Casimir bounds for Mn₁₄ as a trivalent cage of 3 quadrilaterals and 6 pentagons

Sites 1, 2, 3, 5, 6, 7, 8, 10, 11, 13 are Mn⁴⁺ (s = 3/2); sites 4, 9, 12, 14 are Mn³⁺ (s = 2). H = Σ J Sᵢ·Sⱼ over 21 bonds (model values, cm⁻¹):
J = 30 on the path 1–2–…–14, 1–7, 1–13, 2–6, 3–14, 4–10, 5–9, 8–12, 11–14
Bound E₀, the lowest of its 6.6×10⁸ energies, by splitting H into solvable pieces.

Bounds are rounded outwards (lower ones down, upper ones up). Gaps, the slack and its shares come from the printed numbers.

If H is a sum of pieces, E₀ is at least the sum of their lowest eigenvalues. S(A) sums the spins on the sites A, so S(A)² = Σ s(s+1) + 2Σ Sᵢ·Sⱼ. Two such spins of sizes a and b, coupled to c (written a ⊗ b → c), have S(A)·S(B) = [c(c+1) − a(a+1) − b(b+1)]/2. Images are under the 4 symmetries generated by (1 6)(4 14)(5 13)(9 12)(10 11) and (2 7)(3 8)(4 9)(12 14).

Minimizing each bond, E₀ ≥ −9×30×(3/2)×(3/2 + 1) − 12×30×(3/2)×(2 + 1) = −2632.5. That would need S₁·S(2,7,13) = −3×3.75 = −11.25, below its minimum −8.25.

A star is a site with some of its neighbours. A linear program shares the couplings among stars:
  15 S₁·S(2,7,13) ≥ −15×(3/2)×(9/2 + 1) = −123.75; likewise S₆·S(2,5,7)
  15 S₂·S(1,3,6) ≥ −15×(3/2)×(9/2 + 1) = −123.75; likewise S₇·S(1,6,8)
  15 S₃·S(2,4,14) ≥ −15×(3/2)×(11/2 + 1) = −146.25; likewise S₈·S(7,9,12)
  15 S₄·S(3,5,10) ≥ −15×2×(9/2 + 1) = −165; likewise S₉·S(5,8,10), S₁₂·S(8,11,13) and S₁₄·S(3,11,13)
  15 S₅·S(4,6,9) ≥ −15×(3/2)×(11/2 + 1) = −146.25; likewise S₁₃·S(1,12,14)
  15 S₁₀·S(4,9,11) ≥ −15×(3/2)×(11/2 + 1) = −146.25; likewise S₁₁·S(10,12,14)
Pairs in several pieces get their full J: 2×15 = 30 on 1–2, 1–13, 2–3, 3–4, 4–5, 4–10, 10–11 (and pairs equivalent by symmetry). So E₀ ≥ −2×123.75 − 2×123.75 − 2×146.25 − 4×165 − 2×146.25 − 2×146.25 = −2032.5. Bicliques such as S(1,6)·S(2,7) gain nothing.

S(A)², S(B)² and S(A)·S(B) commute, so mixed pieces are solvable too, bonded or not:
  22 S₁·S(2,7,13) + 4 S(2,7,13)² is least at 3/2 ⊗ 7/2 → 2: 22×(−6.75) + 4×15.75 = −85.5 [2 images]
  −8 S(1,2)·S(13,14) + 3.25 S(1,2)² + 3 S(13,14)² is least at 3 ⊗ 7/2 → 13/2: −8×10.5 + 3.25×12 + 3×15.75 = 2.25 [4 images]
  30 S₃·S(2,4,14) + 4 S(2,4,14)² is least at 3/2 ⊗ 11/2 → 4: 30×(−9.75) + 4×35.75 = −149.5 [2 images]
  −8 S(4,10)·S(11,14) + 3.5 S(4,10)² + 3.5 S(11,14)² is least at 1/2 ⊗ 1/2 → 1: −8×0.25 + 3.5×0.75 + 3.5×0.75 = 3.25 [2 images]
  24 S₅·S(4,6,9) + 4 S(4,6,9)² is least at 3/2 ⊗ 9/2 → 3: 24×(−8.25) + 4×24.75 = −99 [2 images]
  23 S₁₀·S(4,9,11) + 4 S(4,9,11)² is least at 3/2 ⊗ 7/2 → 2: 23×(−6.75) + 4×15.75 = −92.25 [2 images]
  1.5 S₁·S(2,7) − 4 S(2,7)² is least at 3/2 ⊗ 3 → 3/2: 1.5×(−6) − 4×12 = −57 [2 images]
  −16 S₄·S₉ ≥ −16×2×2 = −64; likewise S₁₂·S₁₄
Pairs in several pieces get their full J: 22 + 6.5 + 1.5 = 30 on 1–2; 8 − 8 = 0 on 1–12, 2–4, 2–5, 4–11, 4–14; 24 + 22 − 2×8 = 30 on 1–13; 2×8 − 2×8 = 0 on 2–7; 24 + 6 = 30 on 4–5; 2×8 − 16 = 0 on 4–9; 23 + 7 = 30 on 4–10; 2×23 − 2×8 = 30 on 10–11 (and pairs equivalent by symmetry). Subtract the squares' s(s+1) terms, 84×3.75 + 74×6 = 759. So E₀ ≥ −2×85.5 + 4×2.25 − 2×149.5 + 2×3.25 − 2×99 − 2×92.25 − 2×57 − 2×64 − 759 = −1838.

Any state's mean energy bounds E₀ from above. A collinear state with 2, 3, 5, 7, 8, 10, 11, 13 down frustrates 2–3, 7–8, 10–11 and gives −12×90 − 6×67.5 + 3×67.5 = −1282.5. In a coupled state Sᵢ acts as gᵢS(A) (projection theorem), with g = 1 at first. Joining A to B adds the energy K times the product S(A)·S(B), where K = Σ J gᵢgⱼ over the bonds between them:
  Align S(1,6) to 3: g = 1/2.
  Align S(2,7) to 3: g = 1/2.
  Align S(3,8) to 3: g = 1/2.
  Align S(4,9) to 4: g = 1/2.
  Align S(5,10) to 3: g = 1/2.
  Align S(11,13) to 3: g = 1/2.
  Align S(12,14) to 4: g = 1/2.
  S(11,13) with S(12,14), 3 ⊗ 4 → 1: product (2 − 12 − 20)/2 = −15, K = 4×30×(1/2)×(1/2) = 30, energy −450; g scales by (12 − 15)/2 = −3/2 and 5/2.
  S(4,9) with S(5,10), 4 ⊗ 3 → 1: product (2 − 20 − 12)/2 = −15, K = 4×30×(1/2)×(1/2) = 30, energy −450; g scales by (20 − 15)/2 = 5/2 and −3/2.
  S(3,8) with S(4,5,9,10), 3 ⊗ 1 → 2: product (6 − 12 − 2)/2 = −4, K = 2×30×(1/2)×(5/4) = 37.5, energy −150; g scales by (12 − 4)/6 = 4/3 and −1/3.
  S(3,4,5,8,9,10) with S(11,12,13,14), 2 ⊗ 1 → 1: product (2 − 6 − 2)/2 = −3, K = 2×30×(2/3)×(5/4) + 30×(−3/4)×(1/4) = 44.375, energy −133.125; g scales by (6 − 3)/2 = 3/2 and −1/2.
  S(1,6) with S(3,4,5,8…14), 3 ⊗ 1 → 4: product (20 − 12 − 2)/2 = 3, K = 2×30×(3/8)×(1/2) = 11.25, energy 33.75; g scales by (12 + 3)/20 = 3/4 and 1/4.
  S(1,3,4,5,6,8…14) with S(2,7), 4 ⊗ 3 → 1: product (2 − 20 − 12)/2 = −15, K = 4×30×(3/8)×(1/2) + 2×30×(1/4)×(1/2) = 30, energy −450.
So E₀ ≤ −3×450 − 150 − 133.125 + 33.75 = −1599.375, with S = 1.

method | certified E₀ | relative gap to −1673.0
21 bonds | ≥ −2632.5 | 57%
+ 56 stars | ≥ −2032.5 | 21%
+ 3 bicliques | ≥ −2032.5 | 21%
18 pieces as above | ≥ −1838.0 | 9.9%
best mixed pieces found on pairs, ≤ 6 connected sites, stars or bicliques (0.5 s) | ≥ −1828.2 | 9.3%
SDP, ⟨O†O⟩ ≥ 0 for O linear in the spins (32 moments, <0.1 s) | ≥ −2210.8 | 32%
SDP, O quadratic (1179 moments, 2 s) | ≥ −1710.8 | 2.3%
collinear | ≤ −1282.5 | 23%
coupled | ≤ −1599.3 | 4.4%
matrix-product state (80 multiplets kept, S = 0, 5 s) | ≤ −1673.0 | 0

Uncertified ⟨Sᵢ·Sⱼ⟩, averaged over images, in the matrix-product state (coupled state in brackets): −2.75 (−2.81) on 1–2, −1.10 (0.56) on 1–13, −1.22 (−1.88) on 2–3, −3.09 (−2.50) on 3–4, −3.41 (−3.75) on 4–5, −3.67 (−3.75) on 4–10, 0.54 (0.56) on 10–11. The last split's slack, −1673 + 1838 = 165, divides among its pieces by how far their means in that state (from unrounded correlations) exceed their minima:
piece | mean | minimum | share with images
−8 S(1,2)·S(13,14) + 3.25 S(1,2)² + 3 S(13,14)² | 15.4 | 2.25 | 32%
30 S₃·S(2,4,14) + 4 S(2,4,14)² | −133.7 | −149.5 | 19%
23 S₁₀·S(4,9,11) + 4 S(4,9,11)² | −82 | −92.25 | 12%
−8 S(4,10)·S(11,14) + 3.5 S(4,10)² + 3.5 S(11,14)² | 13.1 | 3.25 | 12%
22 S₁·S(2,7,13) + 4 S(2,7,13)² | −77.4 | −85.5 | 10%
24 S₅·S(4,6,9) + 4 S(4,6,9)² | −91.2 | −99 | 9%
−16 S₄·S₉ | −60.8 | −64 | 4%
1.5 S₁·S(2,7) − 4 S(2,7)² | −55.8 | −57 | 1%
Rounding makes the shares total 99%.